Inner projections for Hooke's atom

Two electrons in ℝ³ have H = ½(p₁² + p₂² + r₁² + r₂²) + V in oscillator units, with V = 1/r at distance r. In atomic units that is ω = 1. E is the lowest level with relative angular momentum 1 (a triplet) and an unexcited centre of mass.

Bounds are rounded outwards (lower ones down, upper ones up). Gaps come from the printed numbers.

Write the state as f(r) times the free r exp(−r²/4). On f, H = 4 + K + V, and means ⟨…⟩ have the weight r⁴ exp(−r²/2). Here Krᵏ = k rᵏ − k(k + 3) rᵏ⁻², so Kr = −4/r + r and Kr² = −10 + 2r². Its levels are 0, 2, 4, … ⟨Krᵏ⟩ = 0 and ⟨r⟩ = μ = (8/3)√(2/π) ≈ 2.127692 give ⟨r⁻¹⟩ = (1/4)μ, ⟨r²⟩ = 5, ⟨r³⟩ = 6μ, ⟨r⁴⟩ = 35 and ⟨r⁵⟩ = 48μ.

Schwarz's inequality gives V ≥ |g⟩⟨g|/⟨g²/V⟩ for any g. Choosing g = (K − ε)f makes this weaker repulsion solvable: it lifts as many of K's levels above ε as the quadratic form G = ⟨fg⟩ + ⟨g²/V⟩ has negative directions. Try f = 1 + (1/4)r, with Kf = −1/r + (1/4)r and 1/V = r:
⟨f²⟩ = ⟨1 + (1/2)r + (1/16)r²⟩ = 1 + (1/2)μ + 5/16 = 21/16 + (1/2)μ
⟨f Kf⟩ = ⟨−1/r − 1/4 + (1/4)r + (1/16)r²⟩ = −(1/4)μ − 1/4 + (1/4)μ + 5/16 = 1/16
⟨rf²⟩ = ⟨r + (1/2)r² + (1/16)r³⟩ = μ + 5/2 + (3/8)μ = 5/2 + (11/8)μ
⟨rf Kf⟩ = ⟨−1 − (1/4)r + (1/4)r² + (1/16)r³⟩ = −1 − (1/4)μ + 5/4 + (3/8)μ = 1/4 + (1/8)μ
⟨r(Kf)²⟩ = ⟨1/r − (1/2)r + (1/16)r³⟩ = (1/4)μ − (1/2)μ + (3/8)μ = (1/8)μ.
So G ≈ 0.32846 − 3.4083ε + 5.4256ε², negative from 0.119 to 0.509. Hence E − 4 ≥ 0.509. This f has the exact cusp, so (K + V)f = 1/4 + (1/4)r, with mean 0.51651 and variance 0.00294. Temple's bound with the free level 2 is 0.514.

At ε = 0.515, one level must be lifted:
f = 1 + 0.22r − 0.0098r²
g = −0.88/r − 0.417 + 0.1067r − 0.014553r²
⟨fg⟩ ≈ ⟨−0.88/r − 0.6106 + 0.023584r + 0.0130076r² − 0.00424732r³ + 0.0001426194r⁴⟩ ≈ −1.012705
⟨g²/V⟩ ≈ ⟨0.7744/r + 0.73392 − 0.013903r − 0.06337452r² + 0.02352209r³ − 0.00310561r⁴ + 0.0002117898r⁵⟩ ≈ 1.012607.
G ≈ −0.000098 < 0, so E − 4 ≥ 0.515. Bazley's projection on 1, 2, 4, 8 and 16 of K's eigenfunctions gives 0.469, 0.501, 0.5110, 0.5140 and 0.51479.

Building f from the first n of 1, r, r², …, with Rayleigh–Ritz in the same, encloses E − 4. Gaps are relative to V's shift of this level, about 0.515.
n | lower | upper | gap | time
2 | 0.51436 | 0.51518 | 0.16% | 7 ms
3 | 0.515049 | 0.515080 | 0.0060% | 9 ms
4 | 0.5150752 | 0.5150768 | 0.00031% | 10 ms
6 | 0.5150767006 | 0.5150767079 | 1.4×10⁻⁶% | 20 ms
So 4.5150767006 ≤ E ≤ 4.5150767079.